# Completing a square for each off-diagonal term: one C–S σ bond and one S–H σ bond of the molecule CH₃FS (SMILES FCS) with its C–S–H6 angle at 80°

The molecule CH₃FS (SMILES FCS), with its C–S–H6 angle set to 80°. Bond lengths in Å: C–S 1.82; S–H6 1.33. We keep 4 electrons in 4 localized RHF/cc-pVDZ orbitals, and freeze the other 30. Filled in the mean field: 1 = σ(S–H6), 2 = σ(C–S). Empty: 3 = σ*(C–S), 4 = σ*(S–H6). Only the repulsion integrals that round to at least 40 millihartree in size are kept, and the mean field of the others is included in h.

H = Σ h_pq E_pq + ½ Σ (pq|rs) (E_pq E_rs − δ_qr E_ps), where E_pq = a†_p↑ a_q↑ + a†_p↓ a_q↓. It is defined by these rounded integrals, in units of 10 millihartree, with h_pq = h_qp and (pq|rs) = (qp|rs) = (rs|pq). Any others are zero.
h11 = −208, h22 = −208, h33 = −130, h44 = −131, h12 = −14, h14 = −5, h23 = 7, h34 = −6
(11|11) = 63, (11|22) = 37, (11|33) = 35, (11|44) = 54, (22|22) = 62, (22|33) = 52, (22|44) = 36, (33|33) = 50, (33|44) = 34, (44|44) = 52
(14|14) = 13, (23|23) = 13
(11|14) = −5, (11|23) = −6, (22|14) = 5, (22|23) = 4, (33|14) = 5, (33|23) = 5, (44|14) = −5, (44|23) = −6

Proved bounds are rounded outwards, the gaps between them come from the printed numbers, and a number after “at most” is rounded up. Means, estimates and other approximate numbers below are rounded one at a time, so a list of them can miss its exact total in the last digit, and one that shows as zero may just be small. The bounds and gains that are used to compare choices come from unrounded coefficients, so a proof with rounded ones can differ from them. Choices that are combined are tuned again together, so their gains do not simply add.

The aim is to bound the lowest energy E with two up and two down electrons from below, by using the Cauchy–Schwarz inequality to trade every term that moves electrons for terms that only count them.

## A trial state

H is small enough to diagonalize numerically, so we use the ground state and its energy to choose a short trial state, allowing up to nine configurations and 30 determinants in all. For an upper bound, mix these configurations, where |↑↓20⟩ means a†_1↑ a†_2↓ a†_3↑ a†_3↓ acting on the vacuum, and so on:
φ1 = |2200⟩
φ2 = |2020⟩
φ3 = |0202⟩
φ4 = |↑↓20⟩ − |↓↑20⟩
φ5 = |2↑↓0⟩ − |2↓↑0⟩
φ6 = |↑↓02⟩ − |↓↑02⟩
The determinant |2200⟩ has the energy −2·208 − 2·208 + 63 + 62 + 4·37 = −559. By the Slater–Condon rules, the lower triangle of ⟨φi|H + 559|φj⟩ is
φ1: 0
φ2: 13, 136
φ3: 13, 0, 139
φ4: 0, −28, 0, 262
φ5: −2, 0, 0, 0, 154
φ6: 0, 0, −28, 0, 0, 274
Take ψ = 100 φ1 − 10 φ2 − 9 φ3 − φ4 + φ5 − φ6. Then ⟨ψ|H + 559|ψ⟩ = −25315 and ⟨ψ|ψ⟩ = 10187, so E ≤ −559 − 25315/10187 ≤ −561.48.

## The terms to pay for

Write a1 = a_1↑ and b1 = a_1↓, x1 = a1†a1 and y1 = b1†b1 for their occupations, x1′ = 1 − x1, and so on. Let D be the part of H that is diagonal in these occupations. The ground state can be taken even or odd under reversing all spins. Then a term and its mirror image have the same mean, so we add their coefficients, and we average over each determinant and its mirror image. Measured from −559, D has the values
|2200⟩ 0, |2↑↓0⟩ 64, |↑20↓⟩ 66, |↑2↓0⟩ 67, |2↑0↓⟩ 72, |↑↓↓↑⟩ 104, |↑↓↑↓⟩ 130, |↑↑↓↓⟩ 130, |↑↓20⟩ 131, |2020⟩ 136, |↑↓02⟩ 137, |0202⟩ 139, |02↑↓⟩ 141, |20↑↓⟩ 144, |0220⟩ 177, |2002⟩ 186, |↑02↓⟩ 202, |0↑↓2⟩ 203, |0↑2↓⟩ 205, |↑0↓2⟩ 209, |0022⟩ 275

The amplitude of a single hop can depend on the other occupations. Wherever the hop can act, we can rewrite it by using x + x′ = 1 and the fixed numbers of electrons: the x add up to 2 and the y add up to 2. We choose the form whose pieces will be cheapest, which usually means factors that are rarely 1 in ψ:
a2†a1: −28 becomes −28 x3′ − 28 x3
a3†a2: 14 − 12 x1 − 12 y1 + 8 y2 + 10 y3 − 12 x4 − 12 y4 becomes 20 y1′ − 2 y3′ − 20 y4
a4†a1: −10 − 10 y1 + 10 x2 + 10 y2 + 10 x3 + 10 y3 − 10 y4 becomes 20 y1′ − 20 y4
a4†a3: −12 becomes −12 x1′ − 12 x1

The rest of H is then Σ t (X + X†), with these terms.

| term | X | t | 2t ⟨X⟩ in ψ |
| --- | --- | --- | --- |
| 1 | a1†b4†b1a4 | 13 | 0.00 |
| 2 | a2†b3†b2a3 | 13 | 0.00 |
| 3 | a3†b3†b2a2 | 13 | −2.55 |
| 4 | a4†b4†b1a1 | 13 | −2.30 |
| 5 | x3a2†a1 | −28 | −0.05 |
| 6 | x3′a2†a1 | −28 | −0.05 |
| 7 | y1′a3†a2 | 20 | 0.00 |
| 8 | y3′a3†a2 | −2 | −0.04 |
| 9 | y4a3†a2 | −20 | 0.00 |
| 10 | y1′a4†a1 | 20 | 0.00 |
| 11 | y4a4†a1 | −20 | 0.00 |
| 12 | x1a4†a3 | −12 | 0.00 |
| 13 | x1′a4†a3 | −12 | 0.00 |

## Choosing how to factor each term

If X = ±A†B, and α and β are positive with αβ ≥ t², then
α A†A + β B†B + t (X + X†) = (αA ± tB)†(αA ± tB)/α + (β − t²/α) B†B ≥ 0.
So the term can be traded for −α A†A − β B†B, which is diagonal. In a state where these two have the means p and q, the best ratio is α/β = q/p, and the trade costs 2|t| √(pq). We want the factoring with the smallest pq, among those with at most two fermion operators in each factor. To estimate p and q, use ψ, adding 0.001 to the probability of every determinant, without normalizing again, so that none is free.

Term 2, a2†b3†b2a3:
(b3a2)†(b2a3): ⟨x2y3⟩ ≈ 0.0092 and ⟨x3y2⟩ ≈ 0.0092, which costs about 0.24
−(b2†a2)†(b3†a3): ⟨x2y2′⟩ ≈ 0.0093 and ⟨x3y3′⟩ ≈ 0.0091, which costs about 0.24
(a3†a2)†(b3†b2): ⟨x2x3′⟩ ≈ 1.002 and ⟨y2y3′⟩ ≈ 1.002, which costs about 26.05
(b2†b3)†(a2†a3): ⟨y2′y3⟩ ≈ 0.022 and ⟨x2′x3⟩ ≈ 0.022, which costs about 0.57
−(a3†b3)†(a2†b2): ⟨x3′y3⟩ ≈ 0.0091 and ⟨x2′y2⟩ ≈ 0.0093, which costs about 0.24
(a3†b2†)†(a2†b3†): ⟨x3′y2′⟩ ≈ 0.0092 and ⟨x2′y3′⟩ ≈ 0.0092, which costs about 0.24
Take −(b2†a2)†(b3†a3).

Term 3, a3†b3†b2a2:
(b3a3)†(b2a2): ⟨x3y3⟩ ≈ 0.019 and ⟨x2y2⟩ ≈ 0.999, which costs about 3.58
−(b2†a3)†(b3†a2): ⟨x3y2′⟩ ≈ 0.0189 and ⟨x2y3′⟩ ≈ 0.9987, which costs about 3.57
(a2†a3)†(b3†b2): ⟨x2′x3⟩ ≈ 0.022 and ⟨y2y3′⟩ ≈ 1.002, which costs about 3.86
(b2†b3)†(a3†a2): ⟨y2′y3⟩ ≈ 0.022 and ⟨x2x3′⟩ ≈ 1.002, which costs about 3.86
−(a2†b3)†(a3†b2): ⟨x2′y3⟩ ≈ 0.0189 and ⟨x3′y2⟩ ≈ 0.9987, which costs about 3.57
(a2†b2†)†(a3†b3†): ⟨x2′y2′⟩ ≈ 0.0188 and ⟨x3′y3′⟩ ≈ 0.9988, which costs about 3.56
Take (a2†b2†)†(a3†b3†).

Term 4, a4†b4†b1a1:
(b4a4)†(b1a1): ⟨x4y4⟩ ≈ 0.01715 and ⟨x1y1⟩ ≈ 1.00066, which costs about 3.41
−(b1†a4)†(b4†a1): ⟨x4y1′⟩ ≈ 0.01705 and ⟨x1y4′⟩ ≈ 1.00075, which costs about 3.40
(a1†a4)†(b4†b1): ⟨x1′x4⟩ ≈ 0.02005 and ⟨y1y4′⟩ ≈ 1.00375, which costs about 3.69
(b1†b4)†(a4†a1): ⟨y1′y4⟩ ≈ 0.02005 and ⟨x1x4′⟩ ≈ 1.00375, which costs about 3.69
−(a1†b4)†(a4†b1): ⟨x1′y4⟩ ≈ 0.01705 and ⟨x4′y1⟩ ≈ 1.00075, which costs about 3.40
(a1†b1†)†(a4†b4†): ⟨x1′y1′⟩ ≈ 0.017 and ⟨x4′y4′⟩ ≈ 1.001, which costs about 3.39
Take (a1†b1†)†(a4†b4†).

Term 5, x3a2†a1:
(a3a2)†(a3a1): ⟨x2x3⟩ ≈ 0.006 and ⟨x1x3⟩ ≈ 0.016, which costs about 0.55
−(a1†a3)†(a2†a3): ⟨x1′x3⟩ ≈ 0.012 and ⟨x2′x3⟩ ≈ 0.022, which costs about 0.91
(x3)†(a2†a1): ⟨x3⟩ ≈ 0.0281 and ⟨x1x2′⟩ ≈ 0.0221, which costs about 1.40
(a1†a2)†(x3): ⟨x1′x2⟩ ≈ 0.020 and ⟨x3⟩ ≈ 0.028, which costs about 1.33
Take (a3a2)†(a3a1).

Term 10, y1′a4†a1:
(b1†a4)†(b1†a1): ⟨x4y1′⟩ ≈ 0.0170 and ⟨x1y1′⟩ ≈ 0.0092, which costs about 0.50
−(a1†b1†)†(a4†b1†): ⟨x1′y1′⟩ ≈ 0.0170 and ⟨x4′y1′⟩ ≈ 0.0091, which costs about 0.50
(y1′)†(a4†a1): ⟨y1′⟩ ≈ 0.02615 and ⟨x1x4′⟩ ≈ 1.00375, which costs about 6.48
(a1†a4)†(y1′): ⟨x1′x4⟩ ≈ 0.02005 and ⟨y1′⟩ ≈ 0.02615, which costs about 0.92
Take −(a1†b1†)†(a4†b1†).

## Balancing the squares

Factor the other terms by the same rule. The bound will be the lowest value of what is left of D, so no determinant may be lowered too far. Each proof is tuned with a small margin for rounding and a slight preference for small α and β, which can lower its bound a little. With the ratios that suit ψ, |02↑↓⟩ would be left at about −126.2. Shifting the ratios numerically, to make the lowest value as high as possible, gives these.

| term | t | X | α A†A | β B†B | slack in ψ |
| --- | --- | --- | --- | --- | --- |
| 1 | 13 | −(b1†a1)†(b4†a4) | 26.8 x1y1′ | 6.31 x4y4′ | 0.01 |
| 2 | 13 | −(b2†a2)†(b3†a3) | 26.8 x2y2′ | 6.31 x3y3′ | 0.01 |
| 3 | 13 | (a2†b2†)†(a3†b3†) | 57.4 x2′y2′ | 2.95 x3′y3′ | 0.93 |
| 4 | 13 | (a1†b1†)†(a4†b4†) | 20.9 x1′y1′ | 8.09 x4′y4′ | 5.89 |
| 5 | −28 | (a3a2)†(a3a1) | 11.65 x2x3 | 67.3 x1x3 | 0.62 |
| 6 | −28 | −(a1†a3†)†(a2†a3†) | 16.41 x1′x3′ | 47.8 x2′x3′ | 0.09 |
| 7 | 20 | (b1†a3)†(b1†a2) | 28.2 x3y1′ | 14.19 x2y1′ | 0.12 |
| 8 | −2 | (b3†a3)†(b3†a2) | 4.32 x3y3′ | 0.93 x2y3′ | 0.88 |
| 9 | −20 | (b4a3)†(b4a2) | 19.81 x3y4 | 20.2 x2y4 | 0.16 |
| 10 | 20 | −(a1†b1†)†(a4†b1†) | 14.19 x1′y1′ | 28.2 x4′y1′ | 0.12 |
| 11 | −20 | −(a1†b4)†(a4†b4) | 20.2 x1′y4 | 19.81 x4′y4 | 0.16 |
| 12 | −12 | (a4a1)†(a3a1) | 9.8 x1x4 | 14.7 x1x3 | 0.15 |
| 13 | −12 | −(a1†a3†)†(a1†a4†) | 13.7 x1′x3′ | 10.52 x1′x4′ | 0.11 |

What is left of D is
|2200⟩ −11.97, |2↑↓0⟩ −3.805, |↑20↓⟩ −10.69, |↑2↓0⟩ 7.45, |2↑0↓⟩ 3.225, |↑↓↓↑⟩ −11.63, |↑↓↑↓⟩ −9.335, |↑↑↓↓⟩ 53.53, |↑↓20⟩ 15.825, |2020⟩ −11.49, |↑↓02⟩ 42.73, |0202⟩ 15.33, |02↑↓⟩ −11.565, |20↑↓⟩ −11.48, |0220⟩ 41.06, |2002⟩ 68.05, |↑02↓⟩ 39.035, |0↑↓2⟩ 72.74, |0↑2↓⟩ 52.865, |↑0↓2⟩ 84.08, |0022⟩ 114.3
Its lowest value gives E ≥ −559 − 11.97 = −570.97. That is at most 9.49 below the upper bound. The slacks in the table account for 9.25, and determinants that are left above the lowest for 0.24.

## Looking for better squares

No ratios can do much better with these squares, because they can't rule out a mixture of determinants with about these probabilities, each including its mirror image, in which the terms lower the energy by as much as the squares allow:
|2200⟩ 0.640, |↑↓↓↑⟩ 0.077, |2020⟩ 0.024, |02↑↓⟩ 0.250, |20↑↓⟩ 0.0081
These are rounded, and any under 0.000001 are left out, so they may not add up to exactly 1.

A new square can help only if it rules that mixture out.
- Another factoring can help only if its pq is smaller for the mixture.
- Putting 1 = a†a + aa† between A† and B, for any spin orbital, gives factors with one more fermion operator, which lower fewer determinants.
- A square of two products lets its term lower the energy, whatever its sign in ψ. If the term doesn't really lower the energy, add a third product that cancels the other two on ψ. Its cross terms change other terms' coefficients.

For each term, we scan all the other factorings, and all the ways to insert 1 just once in its present factoring, to find which cost least for the mixture. We also scan the terms' factors for a third product that cancels well. The candidates are the most promising few of each kind, judged by their costs and by the terms' signs in ψ.

With the best unrounded ratios, the squares so far give about −570.81. Here are the candidates that the scan picks, with costs from the unrounded probabilities, and each with the rise from that when all the ratios are balanced again (computed, not proved).
1. Factor some of term 4 as (b4a4)†(b1a1). Its cost for the mixture goes from 10.59 to 0.00. Rise: 5.35.
2. Insert x2 + x2′ in term 7, for −(a2†b1†a3)†(x2b1†). Its cost for the mixture goes from 7.06 to 0.00. Rise: 3.46.
3. Factor some of term 9 as −(a2†b4)†(a3†b4). Its cost for the mixture goes from 6.63 to 0.00. Rise: 3.90.
4. Insert x1 + x1′ in term 10, for −(x1′b1†)†(a4†b1†a1). Its cost for the mixture goes from 7.06 to 0.00. Rise: 2.96.
5. Insert x4 + x4′ in term 11, for −(a1†b4a4)†(x4′b4). Its cost for the mixture goes from 6.63 to 0.00. Rise: 3.35.
We add them in turn, largest rise first, and keep up to four that each gain more than 0.03 plus 6% of the gap to the upper bound, both alone and on top of those already kept. If together they close less than 15% of that gap, we keep none.
Take candidates 1 and 3, for a bound of about −564.83.

What can't be ruled out now is a mixture of determinants with about these probabilities, each including its mirror image, in which the terms lower the energy by as much as the squares allow:
|2200⟩ 0.885, |↑20↓⟩ 0.012, |↑↓↓↑⟩ 0.0098, |↑↓↑↓⟩ 0.0033, |↑↓02⟩ 0.0050, |0202⟩ 0.028, |02↑↓⟩ 0.019, |20↑↓⟩ 0.026, |2002⟩ 0.012
These are rounded, and any under 0.000001 are left out, so they may not add up to exactly 1.

With the best unrounded ratios, the squares so far give about −564.83. Here are the candidates that the scan picks, with costs from the unrounded probabilities, and each with the rise from that when all the ratios are balanced again (computed, not proved).
1. Factor some of term 3 as (b3a3)†(b2a2). Its cost for the mixture goes from 4.90 to 0.00. Rise: 1.08.
2. Insert x3 + x3′ in term 3, for (a2†b2†a3)†(x3′b3†). Its cost for the mixture goes from 4.90 to 2.87. Rise: 1.11.
3. Insert x1 + x1′ in term 4, for −(a1†b4a4)†(x1b1). Its cost for the mixture goes from 5.30 to 4.38. Rise: 0.32.
4. Insert y2 + y2′ in term 6, for −(a1†a3†b2)†(a2†a3†b2) − (a1†a3†b2†)†(a2†a3†b2†). Its cost for the mixture goes from 2.19 to 1.57. Rise: 0.13.
5. Factor some of term 8 as (a2†a3)†(y3′). Its cost for the mixture goes from 0.66 to 0.48. Rise: 0.17.
Take candidates 2 and 3, for a bound of about −563.36. The other large rises overlap with these.

We allow only two rounds, so we stop here.

## The improved proof

| term | t | X | α A†A | β B†B | slack in ψ |
| --- | --- | --- | --- | --- | --- |
| 1 | 13 | −(b1†a1)†(b4†a4) | 14 x1y1′ | 12.08 x4y4′ | 0.00 |
| 2 | 13 | −(b2†a2)†(b3†a3) | 14.1 x2y2′ | 11.99 x3y3′ | 0.01 |
| 3 | 13 | (a2†b2†a3)†(x3′b3†) | 103 x2′x3y2′ | 1.65 x3′y3′ | 0.09 |
| 4 | 1 | (a1†b1†)†(a4†b4†) | 5.2 x1′y1′ | 0.2 x4′y4′ | 0.06 |
| 4 | 12 | −(a1†b4a4)†(x1b1) | 64 x1′x4y4 | 2.25 x1y1 | 0.63 |
| 5 | −28 | (a3a2)†(a3a1) | 34.1 x2x3 | 23 x1x3 | 0.18 |
| 6 | −28 | −(a1†a3†)†(a2†a3†) | 18.54 x1′x3′ | 42.3 x2′x3′ | 0.10 |
| 7 | 20 | (b1†a3)†(b1†a2) | 43.8 x3y1′ | 9.14 x2y1′ | 0.08 |
| 8 | −2 | (b3†a3)†(b3†a2) | 12 x3y3′ | 0.34 x2y3′ | 0.30 |
| 9 | −20 | −(a2†b4)†(a3†b4) | 35.7 x2′y4 | 11.21 x3′y4 | 0.09 |
| 10 | 20 | −(a1†b1†)†(a4†b1†) | 10.53 x1′y1′ | 38 x4′y1′ | 0.09 |
| 11 | −20 | −(a1†b4)†(a4†b4) | 15.21 x1′y4 | 26.3 x4′y4 | 0.12 |
| 12 | −12 | (a4a1)†(a3a1) | 13.1 x1x4 | 11 x1x3 | 0.11 |
| 13 | −12 | −(a1†a3†)†(a1†a4†) | 7.17 x1′x3′ | 20.1 x1′x4′ | 0.06 |

What is left of D is
|2200⟩ −4.44, |2↑↓0⟩ 25.505, |↑20↓⟩ −4.21, |↑2↓0⟩ −3.035, |2↑0↓⟩ 8.385, |↑↓↓↑⟩ −3.81, |↑↓↑↓⟩ −3.84, |↑↑↓↓⟩ 55.59, |↑↓20⟩ 31.75, |2020⟩ −3.45, |↑↓02⟩ 11.91, |0202⟩ −3.99, |02↑↓⟩ −3.685, |20↑↓⟩ −3.485, |0220⟩ 15.93, |2002⟩ 79.79, |↑02↓⟩ −2.94, |0↑↓2⟩ 26.235, |0↑2↓⟩ 60.955, |↑0↓2⟩ 29.895, |0022⟩ −2.44
Its lowest value gives E ≥ −559 − 4.44 = −563.44. That is at most 1.96 below the upper bound. The slacks in the table account for 1.92, and determinants that are left above the lowest for 0.03. Rounding accounts for the remaining 0.01.

## Result

So −563.44 ≤ E ≤ −561.48 is proved for this Hamiltonian. The window is 1.96 wide (about 20 millihartree), against the 2.48 by which the upper bound lies below the lowest determinant. Diagonalizing in floating point gives E ≈ −561.53, which isn't part of the proof.

# The same method for one C–S σ bond and one S–H σ bond of the molecule CH₃FS (SMILES FCS) with its C–S–H6 angle at 120°

The molecule CH₃FS (SMILES FCS), with its C–S–H6 angle set to 120°. Bond lengths in Å: C–S 1.82; S–H6 1.33. We keep 4 electrons in 4 localized RHF/cc-pVDZ orbitals, and freeze the other 30. Filled in the mean field: 1 = σ(S–H6), 2 = σ(C–S). Empty: 3 = σ*(C–S), 4 = σ*(S–H6). Only the repulsion integrals that round to at least 40 millihartree in size are kept, and the mean field of the others is included in h.

H = Σ h_pq E_pq + ½ Σ (pq|rs) (E_pq E_rs − δ_qr E_ps), where E_pq = a†_p↑ a_q↑ + a†_p↓ a_q↓. It is defined by these rounded integrals, in units of 10 millihartree, with h_pq = h_qp and (pq|rs) = (qp|rs) = (rs|pq). Any others are zero.
h11 = −205, h22 = −204, h33 = −127, h44 = −127, h12 = −8, h14 = −14, h23 = 15, h34 = 6
(11|11) = 64, (11|22) = 34, (11|33) = 33, (11|44) = 55, (22|22) = 62, (22|33) = 53, (22|44) = 34, (33|33) = 51, (33|44) = 33, (44|44) = 53
(14|14) = 13, (23|23) = 13
(11|23) = −7, (22|14) = 7, (33|14) = 6, (33|23) = 6, (44|14) = −5, (44|23) = −7

The aim is to bound the lowest energy E with two up and two down electrons from below, by using the Cauchy–Schwarz inequality to trade every term that moves electrons for terms that only count them.

## A trial state

H is small enough to diagonalize numerically, so we use the ground state and its energy to choose a short trial state, allowing up to nine configurations and 30 determinants in all. For an upper bound, mix these configurations, where |2200⟩ means a†_1↑ a†_1↓ a†_2↑ a†_2↓ acting on the vacuum, and so on:
φ1 = |2200⟩
φ2 = |2020⟩
φ3 = |0202⟩
φ4 = |0022⟩
The determinant |2200⟩ has the energy −2·205 − 2·204 + 64 + 62 + 4·34 = −556. By the Slater–Condon rules, the lower triangle of ⟨φi|H + 556|φj⟩ is
φ1: 0
φ2: 13, 139
φ3: 13, 0, 145
φ4: 0, 13, 13, 284
Take ψ = 100 φ1 − 9 φ2 − 9 φ3 + φ4. Then ⟨ψ|H + 556|ψ⟩ = −23980 and ⟨ψ|ψ⟩ = 10163, so E ≤ −556 − 23980/10163 ≤ −558.35.

## The terms to pay for

The ground state can be taken even or odd under reversing all spins. Then a term and its mirror image have the same mean, so we add their coefficients, and we average over each determinant and its mirror image. Measured from −556, D has the values
|2200⟩ 0, |2↑↓0⟩ 66, |↑20↓⟩ 69, |↑2↓0⟩ 72, |2↑0↓⟩ 78, |↑↓↓↑⟩ 109, |↑↓↑↓⟩ 135, |↑↑↓↓⟩ 135, |↑↓20⟩ 137, |2020⟩ 139, |↑↓02⟩ 145, |0202⟩ 145, |02↑↓⟩ 150, |20↑↓⟩ 152, |0220⟩ 193, |2002⟩ 203, |↑02↓⟩ 208, |0↑↓2⟩ 211, |0↑2↓⟩ 215, |↑0↓2⟩ 219, |0022⟩ 284

The amplitude of a single hop can depend on the other occupations. Wherever the hop can act, we can rewrite it by using x + x′ = 1 and the fixed numbers of electrons: the x add up to 2 and the y add up to 2. We choose the form whose pieces will be cheapest, which usually means factors that are rarely 1 in ψ:
a2†a1: −16 becomes −16 x3′ − 16 x3
a3†a2: 30 − 14 x1 − 14 y1 + 12 y3 − 14 x4 − 14 y4 becomes −12 y2′ + 2 y2 + 26 y3
a4†a1: −28 + 14 x2 + 14 y2 + 12 x3 + 12 y3 − 10 y4 becomes 12 y1′ − 2 x2′ − 2 y2′ − 22 y4
a4†a3: 12 becomes 12 x1′ + 12 x1

The rest of H is then Σ t (X + X†), with these terms.

| term | X | t | 2t ⟨X⟩ in ψ |
| --- | --- | --- | --- |
| 1 | a1†b4†b1a4 | 13 | 0.00 |
| 2 | a2†b3†b2a3 | 13 | 0.00 |
| 3 | a3†b3†b2a2 | 13 | −2.33 |
| 4 | a4†b4†b1a1 | 13 | −2.33 |
| 5 | x3a2†a1 | −16 | 0.00 |
| 6 | x3′a2†a1 | −16 | 0.00 |
| 7 | y2a3†a2 | 2 | 0.00 |
| 8 | y2′a3†a2 | −12 | 0.00 |
| 9 | y3a3†a2 | 26 | 0.00 |
| 10 | y1′a4†a1 | 12 | 0.00 |
| 11 | x2′a4†a1 | −2 | 0.00 |
| 12 | y2′a4†a1 | −2 | 0.00 |
| 13 | y4a4†a1 | −22 | 0.00 |
| 14 | x1a4†a3 | 12 | 0.00 |
| 15 | x1′a4†a3 | 12 | 0.00 |

## Choosing how to factor each term

Term 1, a1†b4†b1a4:
(b4a1)†(b1a4): ⟨x1y4⟩ ≈ 0.009 and ⟨x4y1⟩ ≈ 0.009, which costs about 0.23
−(b1†a1)†(b4†a4): ⟨x1y1′⟩ ≈ 0.009 and ⟨x4y4′⟩ ≈ 0.009, which costs about 0.23
(a4†a1)†(b4†b1): ⟨x1x4′⟩ ≈ 1.004 and ⟨y1y4′⟩ ≈ 1.004, which costs about 26.10
(b1†b4)†(a1†a4): ⟨y1′y4⟩ ≈ 0.020 and ⟨x1′x4⟩ ≈ 0.020, which costs about 0.52
−(a4†b4)†(a1†b1): ⟨x4′y4⟩ ≈ 0.009 and ⟨x1′y1⟩ ≈ 0.009, which costs about 0.23
(a4†b1†)†(a1†b4†): ⟨x4′y1′⟩ ≈ 0.009 and ⟨x1′y4′⟩ ≈ 0.009, which costs about 0.23
Take (b4a1)†(b1a4).

Term 3, a3†b3†b2a2:
(b3a3)†(b2a2): ⟨x3y3⟩ ≈ 0.0171 and ⟨x2y2⟩ ≈ 1.0009, which costs about 3.40
−(b2†a3)†(b3†a2): ⟨x3y2′⟩ ≈ 0.0171 and ⟨x2y3′⟩ ≈ 1.0009, which costs about 3.40
(a2†a3)†(b3†b2): ⟨x2′x3⟩ ≈ 0.0201 and ⟨y2y3′⟩ ≈ 1.0039, which costs about 3.69
(b2†b3)†(a3†a2): ⟨y2′y3⟩ ≈ 0.0201 and ⟨x2x3′⟩ ≈ 1.0039, which costs about 3.69
−(a2†b3)†(a3†b2): ⟨x2′y3⟩ ≈ 0.0171 and ⟨x3′y2⟩ ≈ 1.0009, which costs about 3.40
(a2†b2†)†(a3†b3†): ⟨x2′y2′⟩ ≈ 0.0171 and ⟨x3′y3′⟩ ≈ 1.0009, which costs about 3.40
Take (b3a3)†(b2a2).

Term 4, a4†b4†b1a1:
(b4a4)†(b1a1): ⟨x4y4⟩ ≈ 0.0171 and ⟨x1y1⟩ ≈ 1.0009, which costs about 3.40
−(b1†a4)†(b4†a1): ⟨x4y1′⟩ ≈ 0.0171 and ⟨x1y4′⟩ ≈ 1.0009, which costs about 3.40
(a1†a4)†(b4†b1): ⟨x1′x4⟩ ≈ 0.0201 and ⟨y1y4′⟩ ≈ 1.0039, which costs about 3.69
(b1†b4)†(a4†a1): ⟨y1′y4⟩ ≈ 0.0201 and ⟨x1x4′⟩ ≈ 1.0039, which costs about 3.69
−(a1†b4)†(a4†b1): ⟨x1′y4⟩ ≈ 0.0171 and ⟨x4′y1⟩ ≈ 1.0009, which costs about 3.40
(a1†b1†)†(a4†b4†): ⟨x1′y1′⟩ ≈ 0.0171 and ⟨x4′y4′⟩ ≈ 1.0009, which costs about 3.40
Take (b4a4)†(b1a1).

Term 5, x3a2†a1:
(a3a2)†(a3a1): ⟨x2x3⟩ ≈ 0.006 and ⟨x1x3⟩ ≈ 0.014, which costs about 0.29
−(a1†a3)†(a2†a3): ⟨x1′x3⟩ ≈ 0.012 and ⟨x2′x3⟩ ≈ 0.020, which costs about 0.50
(x3)†(a2†a1): ⟨x3⟩ ≈ 0.026 and ⟨x1x2′⟩ ≈ 0.020, which costs about 0.73
(a1†a2)†(x3): ⟨x1′x2⟩ ≈ 0.020 and ⟨x3⟩ ≈ 0.026, which costs about 0.73
Take (a3a2)†(a3a1).

Term 9, y3a3†a2:
(b3a3)†(b3a2): ⟨x3y3⟩ ≈ 0.017 and ⟨x2y3⟩ ≈ 0.009, which costs about 0.64
−(a2†b3)†(a3†b3): ⟨x2′y3⟩ ≈ 0.017 and ⟨x3′y3⟩ ≈ 0.009, which costs about 0.64
(y3)†(a3†a2): ⟨y3⟩ ≈ 0.02607 and ⟨x2x3′⟩ ≈ 1.00393, which costs about 8.41
(a2†a3)†(y3): ⟨x2′x3⟩ ≈ 0.020 and ⟨y3⟩ ≈ 0.026, which costs about 1.19
Take (b3a3)†(b3a2).

## Balancing the squares

Factor the other terms by the same rule. With the ratios that suit ψ, |↑↓20⟩ would be left at about −75.0. Shifting the ratios numerically, to make the lowest value as high as possible, gives these.

| term | t | X | α A†A | β B†B | slack in ψ |
| --- | --- | --- | --- | --- | --- |
| 1 | 13 | (b4a1)†(b1a4) | 13 x1y4 | 13 x4y1 | 0.00 |
| 2 | 13 | (b3a2)†(b2a3) | 13 x2y3 | 13 x3y2 | 0.00 |
| 3 | 13 | (b3a3)†(b2a2) | 46.8 x3y3 | 3.62 x2y2 | 1.64 |
| 4 | 13 | (b4a4)†(b1a1) | 58.3 x4y4 | 2.9 x1y1 | 1.02 |
| 5 | −16 | (a3a2)†(a3a1) | 16 x2x3 | 16 x1x3 | 0.13 |
| 6 | −16 | −(a1†a3†)†(a2†a3†) | 16 x1′x3′ | 16 x2′x3′ | 0.13 |
| 7 | 2 | (b2a3)†(b2a2) | 10 x3y2 | 0.4 x2y2 | 0.40 |
| 8 | −12 | (b2†a3)†(b2†a2) | 15.3 x3y2′ | 9.42 x2y2′ | 0.12 |
| 9 | 26 | (b3a3)†(b3a2) | 18.42 x3y3 | 36.7 x2y3 | 0.15 |
| 10 | 12 | (b1†a4)†(b1†a1) | 19.1 x4y1′ | 7.54 x1y1′ | 0.15 |
| 11 | −2 | (a1†a2†)†(a2†a4†) | 37 x1′x2′ | 0.11 x2′x4′ | 0.00 |
| 12 | −2 | (b2†a4)†(b2†a1) | 0.14 x4y2′ | 29 x1y2′ | 0.23 |
| 13 | −22 | (b4a4)†(b4a1) | 15.62 x4y4 | 31 x1y4 | 0.13 |
| 14 | 12 | (a4a1)†(a3a1) | 14.9 x1x4 | 9.67 x1x3 | 0.08 |
| 15 | 12 | −(a1†a3†)†(a1†a4†) | 14.9 x1′x3′ | 9.67 x1′x4′ | 0.12 |

What is left of D is
|2200⟩ −6.92, |2↑↓0⟩ −5.35, |↑20↓⟩ 17.26, |↑2↓0⟩ 15.025, |2↑0↓⟩ 11.94, |↑↓↓↑⟩ 55.035, |↑↓↑↓⟩ 33.26, |↑↑↓↓⟩ 28.67, |↑↓20⟩ −6.425, |2020⟩ 0.8, |↑↓02⟩ −6.42, |0202⟩ 17.06, |02↑↓⟩ 71.795, |20↑↓⟩ 55.54, |0220⟩ 25.39, |2002⟩ 9.14, |↑02↓⟩ 49.25, |0↑↓2⟩ 42.9, |0↑2↓⟩ 60.185, |↑0↓2⟩ 47.02, |0022⟩ 73.32
Its lowest value gives E ≥ −556 − 6.92 = −562.92. That is at most 4.57 below the upper bound. The slacks in the table account for 4.30, and determinants that are left above the lowest for 0.26. Rounding accounts for the remaining 0.01.

## Looking for better squares

No ratios can do much better with these squares, because they can't rule out a mixture of determinants with about these probabilities, each including its mirror image, in which the terms lower the energy by as much as the squares allow:
|2200⟩ 0.889, |2↑↓0⟩ 0.00015, |↑↑↓↓⟩ 0.000025, |↑↓20⟩ 0.068, |↑↓02⟩ 0.044
These are rounded, and any under 0.000001 are left out, so they may not add up to exactly 1.

With the best unrounded ratios, the squares so far give about −562.85. Here are the candidates that the scan picks, with costs from the unrounded probabilities, and each with the rise from that when all the ratios are balanced again (computed, not proved).
1. Factor some of term 3 as (a2†b2†)†(a3†b3†). Its cost for the mixture goes from 6.37 to 0.00. Rise: 1.76.
2. Insert x1 + x1′ in term 3, for (b3a3a1)†(b2a2a1) + (a1†b3a3)†(a1†b2a2). Its cost for the mixture goes from 6.37 to 4.50. Rise: 1.55.
3. Factor some of term 4 as (a1†b1†)†(a4†b4†). Its cost for the mixture goes from 5.12 to 0.00. Rise: 0.95.
4. Insert x1 + x1′ in term 4, for −(a1†b4a4)†(x1b1). Its cost for the mixture goes from 5.12 to 3.62. Rise: 1.15.
5. Square b2†a3 − b2†a2 − 0.09 b3†a2 for term 8. That term's full cost for the mixture is 1.04, and it contributes 0.00 in ψ. Rise: 0.03.
6. Insert x3 + x3′ in term 9, for −(x3b3)†(a3†b3a2). Its cost for the mixture goes from 2.49 to 0.12. Rise: 1.25.
7. Square b3a3 + b3a2 + 0.09 b2a2 for term 9. That term's full cost for the mixture is 2.49, and it contributes 0.00 in ψ. Rise: 1.29.
Take candidates 1, 4 and 7, for a bound of about −559.07. The other large rises overlap with these.

What can't be ruled out now is a mixture of determinants with about these probabilities, each including its mirror image, in which the terms lower the energy by as much as the squares allow:
|2200⟩ 0.960, |↑2↓0⟩ 0.0036, |↑↓20⟩ 0.00024, |2020⟩ 0.014, |↑↓02⟩ 0.015, |0202⟩ 0.0065, |↑0↓2⟩ 0.000068, |0022⟩ 0.000029
These are rounded, and any under 0.000001 are left out, so they may not add up to exactly 1.

With the best unrounded ratios, the squares so far give about −559.07. Here are the candidates that the scan picks, with costs from the unrounded probabilities, and each with the rise from that when all the ratios are balanced again (computed, not proved).
1. Factor some of term 4 as (a1†b1†)†(a4†b4†). Its cost for the mixture goes from 3.06 to 2.08. Rise: 0.13.
2. Insert x1 + x1′ in term 8, for (b2†a3a1)†(b2†a2a1) + (a1†b2†a3)†(a1†b2†a2). Its cost for the mixture goes from 0.25 to 0.03. Rise: 0.11.
3. Square b2†a3 − b2†a2 − 0.09 b3†a2 for term 8. That term's full cost for the mixture is 0.25, and it contributes 0.00 in ψ. Rise: 0.10.
4. Factor some of term 13 as −(a1†b4)†(a4†b4). Its cost for the mixture goes from 0.57 to 0.00. Rise: 0.20.
5. Insert x4 + x4′ in term 13, for −(x4b4)†(a4†b4a1). Its cost for the mixture goes from 0.57 to 0.00. Rise: 0.20.
6. Insert y4 + y4′ in term 14, for (b4a4a1)†(b4a3a1) + (b4†a4a1)†(b4†a3a1). Its cost for the mixture goes from 0.25 to 0.00. Rise: 0.11.
Take candidate 5, for a bound of about −558.87.

We allow only two rounds, so we stop here.

## The improved proof

With |A|² = A†A, subtract
22.2|b3a3 + b3a2 + 0.09 b2a2|², which takes 22.2 x3y3 + 22.2 x2y3 + 0.17982 x2y2 from D
That leaves t = 11.002 for term 3, t = 0.002 for term 7 and t = 3.8 for term 9.

| term | t | X | α A†A | β B†B | slack in ψ |
| --- | --- | --- | --- | --- | --- |
| 1 | 13 | (b4a1)†(b1a4) | 13 x1y4 | 13 x4y1 | 0.00 |
| 2 | 13 | (b3a2)†(b2a3) | 13 x2y3 | 13 x3y2 | 0.00 |
| 3 | 2.4 | (b3a3)†(b2a2) | 21 x3y3 | 0.28 x2y2 | 0.02 |
| 3 | 8.602 | (a2†b2†)†(a3†b3†) | 75.2 x2′y2′ | 0.99 x3′y3′ | 0.05 |
| 4 | 13 | −(a1†b4a4)†(x1b1) | 116 x1′x4y4 | 1.46 x1y1 | 0.06 |
| 5 | −16 | (a3a2)†(a3a1) | 36.5 x2x3 | 7.02 x1x3 | 0.06 |
| 6 | −16 | −(a1†a3†)†(a2†a3†) | 8 x1′x3′ | 32 x2′x3′ | 0.06 |
| 7 | 0.002 | (b2a3)†(b2a2) | 0.04 x3y2 | 0.01 x2y2 | 0.01 |
| 8 | −12 | (b2†a3)†(b2†a2) | 5.79 x3y2′ | 24.9 x2y2′ | 0.05 |
| 9 | 3.8 | (b3a3)†(b3a2) | 1.68 x3y3 | 8.64 x2y3 | 0.01 |
| 10 | 12 | (b1†a4)†(b1†a1) | 5.79 x4y1′ | 24.9 x1y1′ | 0.05 |
| 11 | −2 | (a1†a2†)†(a2†a4†) | 22 x1′x2′ | 0.19 x2′x4′ | 0.00 |
| 12 | −2 | (b2†a4)†(b2†a1) | 4.22 x4y2′ | 0.95 x1y2′ | 0.01 |
| 13 | −22 | −(x4b4)†(a4†b4a1) | 10.13 x4y4 | 47.8 x1x4′y4 | 0.08 |
| 14 | 12 | (a4a1)†(a3a1) | 24.6 x1x4 | 5.86 x1x3 | 0.05 |
| 15 | 12 | −(a1†a3†)†(a1†a4†) | 5.4 x1′x3′ | 26.7 x1′x4′ | 0.04 |

What is left of D is
|2200⟩ −2.91982, |2↑↓0⟩ 16.64, |↑20↓⟩ 11.49018, |↑2↓0⟩ −0.95982, |2↑0↓⟩ −2.575, |↑↓↓↑⟩ 18.41, |↑↓↑↓⟩ 29.415, |↑↑↓↓⟩ 33.285, |↑↓20⟩ −2.25, |2020⟩ −2.35, |↑↓02⟩ −2.025, |0202⟩ −1.77982, |02↑↓⟩ 79.89518, |20↑↓⟩ −2.35, |0220⟩ 27.57018, |2002⟩ 27.45, |↑02↓⟩ 12.66, |0↑↓2⟩ 18.38, |0↑2↓⟩ 80.84, |↑0↓2⟩ 0.435, |0022⟩ −0.01
Its lowest value gives E ≥ −556 − 2.91982 = −558.91982. That is at most 0.57 below the upper bound. The slacks in the table account for 0.55, the squares of three products for 0.00, and determinants that are left above the lowest for 0.01. Rounding accounts for the remaining 0.01.

## Result

So, rounding outwards, −558.92 ≤ E ≤ −558.35 is proved for this Hamiltonian. The window is 0.57 wide (about 5.7 millihartree), against the 2.35 by which the upper bound lies below the lowest determinant. Diagonalizing in floating point gives E ≈ −558.39, which isn't part of the proof.